Where Temple's bound loses for ¹Σ⁺, ³Σ⁺ and ³Π in BeHe₂⁶⁺ (line with spacings R and 3R/2, R = 1 bohr)

Two electrons move in the continuum around fixed nuclei: Be, He(1) and He(2) lie on a line in that order, with spacings R and 3R/2, where R = 1. In atomic units Ĥ = h₁ + h₂ + 1/r₁₂, with h = −∇²/2 − 4/r_Be − 2/r_He(1) − 2/r_He(2). Energies omit the nuclear repulsion, 8/1 + 4/1.5 + 8/2.5 ≈ 13.867. The point group is C∞v, of whose rotations about the z axis only multiples of 45° are used to sort the states. In each of the sectors ¹Σ⁺ (totally symmetric), ³Σ⁺ and ³Π (transforming like x), the levels are E₀ ≤ E₁ ≤ …, with each multiplet counted once. How is a trial function's residual spread over kinetic energy, and what does weighting it gain?

Bounds are rounded outwards (lower ones and ρ down, upper ones up), and gaps and percentages come from the printed numbers. Gaps, w and w·m are rounded up, and shares of ‖r‖² down.

Certified lower bounds on the levels of h include −10.869 (1σ), −6.660 (2σ), −4.864 (3σ), −4.475 (1π), −3.823 (4σ), −3.162 (2π) and −2.406 (3π). Their sums bound the levels of Ĥ, as the repulsion is positive. Bazley's projection, 1/r₁₂ ≥ (Q r₁₂ Q)⁻¹ with Q spanned by the pairs of 36 orbitals, restores part of it:

sector | some low configurations without repulsion | Bazley's E₀ ≥ | Bazley's E₁ ≥
¹Σ⁺ | (1σ)² −21.738, 1σ 2σ −17.529, 1σ 3σ −15.733 | −19.661 | −16.441
³Σ⁺ | 1σ 2σ −17.529, 1σ 3σ −15.733, 1σ 4σ −14.692 | −16.624 | −15.229
³Π | 1σ 1π −15.344, 1σ 2π −14.031, 1σ 3π −13.275 | −14.442 | −13.431

For a normalized ψ of K symmetrized correlated Gaussians, λ = ⟨Ĥ⟩ is an upper bound and r = (Ĥ − λ)ψ is the residual. If λ < ρ ≤ E₁, then (Ĥ − E₀)(Ĥ − ρ) ≥ 0, which gives Temple's E₀ ≥ λ − ‖r‖²/(ρ − λ). Even with half its kinetic energy, h is certified to stay above −22. So with T the electrons' kinetic energy and any s > 0, Ĥ + c ≥ (T + s)/2 for c = 44 + s/2. Dividing the product by Ĥ + c discounts the residual's short wavelengths, and gives the weighted bound E₀ ≥ λ − μ(ρ + c)/(ρ − λ) for a certified μ ≥ 2⟨r|(T + s)⁻¹|r⟩. Both norms are rounded up far enough to cover the rounding of λ.

Both norms come from m(t) = ⟨r|exp(−tT)|r⟩, in which kinetic energies above about 1/t are damped: ‖r‖² = m(0), and μ must be at least 2∫exp(−st)m(t)dt over t > 0. That integrand is convex, so trapezoids overestimate it, and any μ ≥ Σ w·m will do. The weight w is exp(−st) times the lengths of the intervals beside t, with 2/s for the unbounded one. Each sector's first table has m for several bases, and that sum for the largest, all rounded up. Its second compares some smaller bases' gaps with their error, estimated by the height δ of their λ above the best one.

¹Σ⁺ has ρ = −16.441, s = 10 and c = 49:

t | m, K = 16 | m, K = 64 | m, K = 256 | w | w·m
0 | 24.7 | 3.72 | 0.965 | 2.00×10⁻⁷ | 1.93×10⁻⁷
2×10⁻⁷ | not computed | not computed | 0.0578 | 1.00×10⁻⁶ | 5.78×10⁻⁸
1×10⁻⁶ | not computed | not computed | 0.00871 | 4.80×10⁻⁶ | 4.19×10⁻⁸
5×10⁻⁶ | not computed | 0.315 | 0.00211 | 1.90×10⁻⁵ | 4.01×10⁻⁸
2×10⁻⁵ | 9.38 | 0.144 | 0.000820 | 9.50×10⁻⁵ | 7.79×10⁻⁸
0.0001 | 3.33 | 0.0446 | 0.000295 | 0.000480 | 1.42×10⁻⁷
0.0005 | 1.19 | 0.0139 | 0.000108 | 0.00190 | 2.06×10⁻⁷
0.002 | 0.412 | 0.00474 | 3.81×10⁻⁵ | 0.00932 | 3.56×10⁻⁷
0.01 | 0.0852 | 0.00112 | 7.88×10⁻⁶ | 0.0435 | 3.43×10⁻⁷
0.05 | 0.0140 | 0.000140 | 8.42×10⁻⁷ | 0.116 | 9.77×10⁻⁸
0.2 | 0.00202 | 1.37×10⁻⁵ | 8.46×10⁻⁸ | 0.0474 | 4.02×10⁻⁹

The sum is at most 1.56×10⁻⁶. With μ = 1.56×10⁻⁶ and λ = −19.4611817 the gap is 1.56×10⁻⁶·32.559/3.0201817 ≤ 0.0000169, against Temple's 0.965/3.0201817 ≤ 0.320. So E₀ ∈ [−19.4611986, −19.4611817].

K | λ | δ | ‖r‖² | μ | Temple gap/δ | weighted gap/δ
1 | −17.972 | 1.49 | 131 | 2.52 | 57 | 36
2 | −19.035 | 0.426 | 118 | 0.766 | 107 | 23
4 | −19.290 | 0.171 | 83.1 | 0.323 | 171 | 22
8 | −19.423 | 0.0382 | 41.5 | 0.0761 | 364 | 22

³Σ⁺ has ρ = −15.229, s = 10 and c = 49:

t | m, K = 16 | m, K = 64 | m, K = 256 | w | w·m
0 | 28.9 | 6.13 | 0.945 | 1.00×10⁻⁶ | 9.45×10⁻⁷
1×10⁻⁶ | not computed | not computed | 0.0429 | 5.00×10⁻⁶ | 2.15×10⁻⁷
5×10⁻⁶ | not computed | not computed | 0.0150 | 1.90×10⁻⁵ | 2.85×10⁻⁷
2×10⁻⁵ | not computed | 0.702 | 0.00599 | 9.50×10⁻⁵ | 5.70×10⁻⁷
0.0001 | 9.03 | 0.224 | 0.00192 | 0.000480 | 9.22×10⁻⁷
0.0005 | 3.25 | 0.0680 | 0.000674 | 0.00190 | 1.29×10⁻⁶
0.002 | 1.23 | 0.0237 | 0.000244 | 0.00932 | 2.28×10⁻⁶
0.01 | 0.279 | 0.00585 | 5.30×10⁻⁵ | 0.0435 | 2.31×10⁻⁶
0.05 | 0.0482 | 0.00101 | 6.05×10⁻⁶ | 0.116 | 7.02×10⁻⁷
0.2 | 0.00730 | 9.94×10⁻⁵ | 5.50×10⁻⁷ | 0.0474 | 2.61×10⁻⁸

The sum is at most 9.55×10⁻⁶. With μ = 9.55×10⁻⁶ and λ = −16.607619 the gap is 9.55×10⁻⁶·33.771/1.378619 ≤ 0.000234, against Temple's 0.945/1.378619 ≤ 0.686. So E₀ ∈ [−16.607853, −16.607619].

K | λ | δ | ‖r‖² | μ | Temple gap/δ | weighted gap/δ
2 | −16.008 | 0.600 | 84.3 | 0.819 | 180 | 59
4 | −16.382 | 0.226 | 60.3 | 0.283 | 231 | 37
8 | −16.519 | 0.0886 | 41.3 | 0.111 | 361 | 33
16 | −16.585 | 0.0226 | 28.9 | 0.0430 | 943 | 47

³Π has ρ = −13.431, s = 10 and c = 49 (its Gaussians also reach ³Φ, which Bazley's bound puts above −12.429):

t | m, K = 16 | m, K = 64 | m, K = 256 | w | w·m
0 | 17.0 | 3.92 | 0.899 | 1.00×10⁻⁶ | 8.99×10⁻⁷
1×10⁻⁶ | not computed | not computed | 0.0870 | 5.00×10⁻⁶ | 4.35×10⁻⁷
5×10⁻⁶ | not computed | not computed | 0.0260 | 1.90×10⁻⁵ | 4.94×10⁻⁷
2×10⁻⁵ | not computed | 0.251 | 0.0103 | 9.50×10⁻⁵ | 9.79×10⁻⁷
0.0001 | 2.66 | 0.0930 | 0.00427 | 0.000480 | 2.05×10⁻⁶
0.0005 | 0.852 | 0.0297 | 0.00158 | 0.00190 | 3.01×10⁻⁶
0.002 | 0.384 | 0.0122 | 0.000573 | 0.00932 | 5.35×10⁻⁶
0.01 | 0.124 | 0.00344 | 0.000153 | 0.0435 | 6.66×10⁻⁶
0.05 | 0.0277 | 0.000556 | 2.71×10⁻⁵ | 0.116 | 3.15×10⁻⁶
0.2 | 0.00403 | 7.14×10⁻⁵ | 3.02×10⁻⁶ | 0.0474 | 1.44×10⁻⁷

The sum is at most 2.32×10⁻⁵. With μ = 2.32×10⁻⁵ and λ = −14.421662 the gap is 2.32×10⁻⁵·35.569/0.990662 ≤ 0.000833, against Temple's 0.899/0.990662 ≤ 0.908. So E₀ ∈ [−14.422495, −14.421662].

K | λ | δ | ‖r‖² | μ | Temple gap/δ | weighted gap/δ
2 | −14.034 | 0.388 | 70.9 | 0.569 | 303 | 87
4 | −14.281 | 0.141 | 51.2 | 0.195 | 427 | 58
8 | −14.379 | 0.0427 | 32.0 | 0.0645 | 791 | 57
16 | −14.411 | 0.0107 | 17.0 | 0.0170 | 1621 | 58

At most 2.72 m(t) of ‖r‖² can lie at kinetic energies T < 1/t, so the rest lies higher. That share is shown for the largest basis, using a lower bound on its ‖r‖². The table also gives the factors by which the error and the two norms fall as K grows, and the enclosure's width relative to the ionization energy (the ion's ground energy, from a separate trial function, less this level's upper bound: −10.867 + 19.461 = 8.594 for ¹Σ⁺, −10.867 + 16.607 = 5.740 for ³Σ⁺, −10.867 + 14.421 = 3.554 for ³Π).

sector | share of ‖r‖² | K | δ falls by | μ by | ‖r‖² by | width | seconds for the largest basis
¹Σ⁺ | 1 − 2.72·0.0578/0.962 ≥ 83% at T > 5000000 | 2 → 8 | 11 | 10 | 2.8 | 0.00020% | 50
³Σ⁺ | 1 − 2.72·0.0429/0.944 ≥ 87% at T > 1000000 | 4 → 16 | 10 | 6.6 | 2.1 | 0.0041% | 49
³Π | 1 − 2.72·0.0870/0.894 ≥ 73% at T > 1000000 | 4 → 16 | 13 | 11 | 3.0 | 0.023% | 83